Weighted clusters for the spin-1/2 ring-exchange model on the square-kagome lattice, J = (1, 1), K = −0.2

Spins 1/2 sit on the infinite square-kagome lattice (corner-sharing triangles around squares and octagons). Its 2D cell has six sites (A1, A2, B1 to B4), and B2(0,1) is B2 shifted by (0,1) cells. Each cell's twelve bonds form two symmetry classes:
class 1, J₁ = 1: A1–B1, A1–B2(0,1), A1–B3, A1–B4(0,1), A2–B1(−1,0), A2–B2(−1,0), A2–B3, A2–B4 (making a connected net)
class 2, J₂ = 1: B1–B2, B1–B3, B2–B4, B3–B4 (making squares)
H = Σ J Sᵢ·Sⱼ + K Σ R counts each bond once, with K = −0.2 and ħ = 1. Each cell has a term R on the ring B1–B2–B4–B3. It is the cyclic permutation of the four spins plus its inverse. Bound the ground-state energy per site, e.

Bounds are rounded outwards (lower ones down, upper ones up). Gaps and percentages come from the printed numbers.

Let c₁, c₂ be the means of ⟨S·S⟩ over each class and r that of ⟨R⟩ over the rings. Then e = (4/3)c₁ + (2/3)c₂ − (1/30)r. One bond has S·S = −3/4, 1/4 at total spin 0, 1, with levels −0.75, 0.25. R lies between −2 and 2. Term by term, e ≥ −2 × 0.75 − (1/6) × 0.4 > −1.5667.

Any state bounds e from above. These repeat a unit along the given cell vectors, perhaps with commuting or disjoint gates on top, so that interval arithmetic can evaluate them on the infinite lattice.
optimized unit | repeated by | e ≤
six unentangled spins | (1,0) (0,1) | −0.2554
one 12-site cluster | (1,1) (1,−1) | −0.4667
one 14-site and one 10-site cluster joined by five 4-site gates | (2,−2) (1,1) | −0.4727

For Anderson's cluster bound, spread one cell's total couplings, 8 for c₁, 4 for c₂ and −0.2 for r, over the matching terms in a cluster, to make an operator W. Averaged over its symmetry copies, ⟨W⟩ = 6e in the ground state, so e ≥ λ/6 for its lowest eigenvalue λ. The weights can be tuned, and other terms added with weights that cancel over equivalent places, since neither changes that average. These are six of 44 clusters tried with tuned weights, each the best trade-off of bound and simplicity in its size range, except II, picked as a weaker contrast:
I, a class-1 bond with four of its five neighbours and one further site: A1, B1, B3, B2, A2(1,0), B2(0,1), B4
II, a class-2 square with its four neighbours: B1, B2, B4, B3, A1, A2, A1(0,−1), A2(1,0)
III, a class-1 bond with its five neighbours and two further sites: A1, B1, B3, B2, A2(1,0), B2(0,1), B4(0,1), B4, A1(0,−1)
IV, a triangle with its six neighbours and one further site: A1, B1, B3, B2, B4, A1(0,−1), A2, A2(1,0), B2(0,1), B4(0,1)
V, B1 with its four neighbours and seven further sites: B1, B2, B3, B4, A1, A2(1,0), A2, A1(0,−1), B2(0,1), B3(1,0), B4(1,0), B4(0,1)
VI, A1 with its four neighbours and ten further sites: A1, B1, B3, B2(0,1), B4(0,1), B2, B4, B1(0,1), B3(0,1), A1(0,1), A1(0,−1), A2, A2(1,0), A2(0,1), A2(1,1)

The table has certified lower bounds on e, with the number of free weights in brackets. The gap is from a row's best bound to the best trial state's energy, relative to 0.4644, that state's depth below the infinite-temperature energy −1/120.
cluster | sites | bonds by class | equal weights | tuned weights | added pair terms | added four-site terms | gap | seconds
I | 7 | 5+4 | −0.6506 | −0.5341 (7) | −0.5326 (11) | −0.5292 (37) | 12% | 0.1
II | 8 | 8+4 | −0.5464 | none free | none free | none free | 16% | <0.1
III | 9 | 8+5 | −0.5345 | −0.5131 (11) | −0.5112 (23) | not run | 8.3% | 0.1
IV | 10 | 10+5 | −0.5468 | −0.5086 (7) | −0.5057 (12) | −0.5042 (91) | 6.8% | 2
V | 12 | 12+6 | −0.5473 | −0.5059 (7) | −0.5053 (20) | not run | 7.0% | 0.6
VI | 15 | 16+8 | −0.5125 | −0.5020 (5) | −0.4974 (10) | not run | 5.3% | 11
On VI, tuned weights close 26% of the gap from −0.5125 and added pair terms 12%. The 7 sites of I beat the 8 of II by 0.0172.

Number the sites of V from 1 to 12. Each row's terms share its weight evenly.
for | terms | equal weight | mean in a ground state of that W | tuned weight
c₁ | 1–5, 1–6 | 4/3 | −0.419 | 2.164
c₁ | 2–6, 3–5 | 4/3 | −0.419 | 2.062
c₁ | 2–8, 3–7 | 4/3 | −0.419 | 1.276
c₁ | 4–7, 4–8 | 4/3 | −0.419 | 1.379
c₁ | 5–9, 6–10 | 4/3 | 0.000 | 0.559
c₁ | 5–12, 6–11 | 4/3 | 0.000 | 0.56
c₂ | 1–2, 1–3 | 4/3 | 0.093 | 2.189
c₂ | 2–4, 3–4 | 4/3 | 0.093 | 1.555
c₂ | 9–12, 10–11 | 4/3 | −0.750 | 0.256
r | 1–2–4–3 | −0.2 | 1.492 | −0.2
Equal weights let c₂ be −0.750 on 9–12 but 0.093 on the equivalent 2–4. Tuning gives these two terms the weights 0.13 and 0.78, and both means become −0.199 in a mixture of the tuned W's lowest states. For total Sᶻ = 0, 1, 2, 3, 4, W's lowest levels are −3.0355, −3.0350, −3.0350, −2.5826, −2.0573, and no other sector goes below the least of them. With these rounded weights, interval Cholesky factorization proves W ≥ −3.0356, so e ≥ −0.5060. The table's −0.5059 comes from a separate certificate, with the weights tuned to seven decimals.

That optimum still tells apart operators that the lattice makes equivalent. Added terms equalize the set below, the best of up to four tried, using two of the 13 further free weights.
added terms | mean beforehand | weight
S·S on 5–6 | −0.0002 | 0.047
S·S on 5–7, 6–8 | 0.054 | 0.002
S·S on 7–8 | −0.136 | −0.049
The ten earlier weights are now 2.073, 1.982, 1.484, 1.379, 0.541, 0.541, 2.159, 1.605, 0.236, −0.2. With this rounding, W ≥ −3.0320, so e ≥ −0.5054, a gain of 0.0006. The table's −0.5053 comes from a separate certificate, with all 20 free weights tuned to seven decimals.

The best lower bound is the table's entry for VI with added pair terms, whose certificate isn't printed. So −0.4974 ≤ e ≤ −0.4727, which is 0.2173 to 0.2420 below the unentangled state's −0.2554. Diagonalizing 18 sites with periods (1,1) (1,−2) gives an uncertified −0.4856.
uncertified mean | optimum of cluster VI | best trial state | difference × coefficient in e
c₁ | −0.2341 | −0.2150 | 0.0255
c₂ | −0.2002 | −0.2056 | −0.0036
r | 1.5546 | 1.4724 | 0.0027
The last column adds up to 0.0246, which differs from cluster VI's gap of 0.0247 owing to rounding.

Retuning cluster V, without added terms, at other values of K gives these bounds, beside its uncertified means:
K | e ≥ | c₁ | c₂ | r
−0.8 | −0.6747 | −0.23 | −0.19 | 1.77
−0.6 | −0.6163 | −0.23 | −0.20 | 1.73
−0.4 | −0.5598 | −0.24 | −0.20 | 1.66
0 | −0.4617 | −0.23 | −0.23 | −0.26
0.2 | −0.5115 | −0.24 | −0.20 | −1.70
0.6 | −0.6363 | −0.21 | −0.24 | −1.93
Used as a trial state at another K, the original ground state has energy e + ((1/6)r)(K + 0.2), which can't be below that row's bound. Since e ≤ −0.4727, K = 0 gives r ≥ (−0.4617 + 0.4727)/(1/30) ≥ 0.330.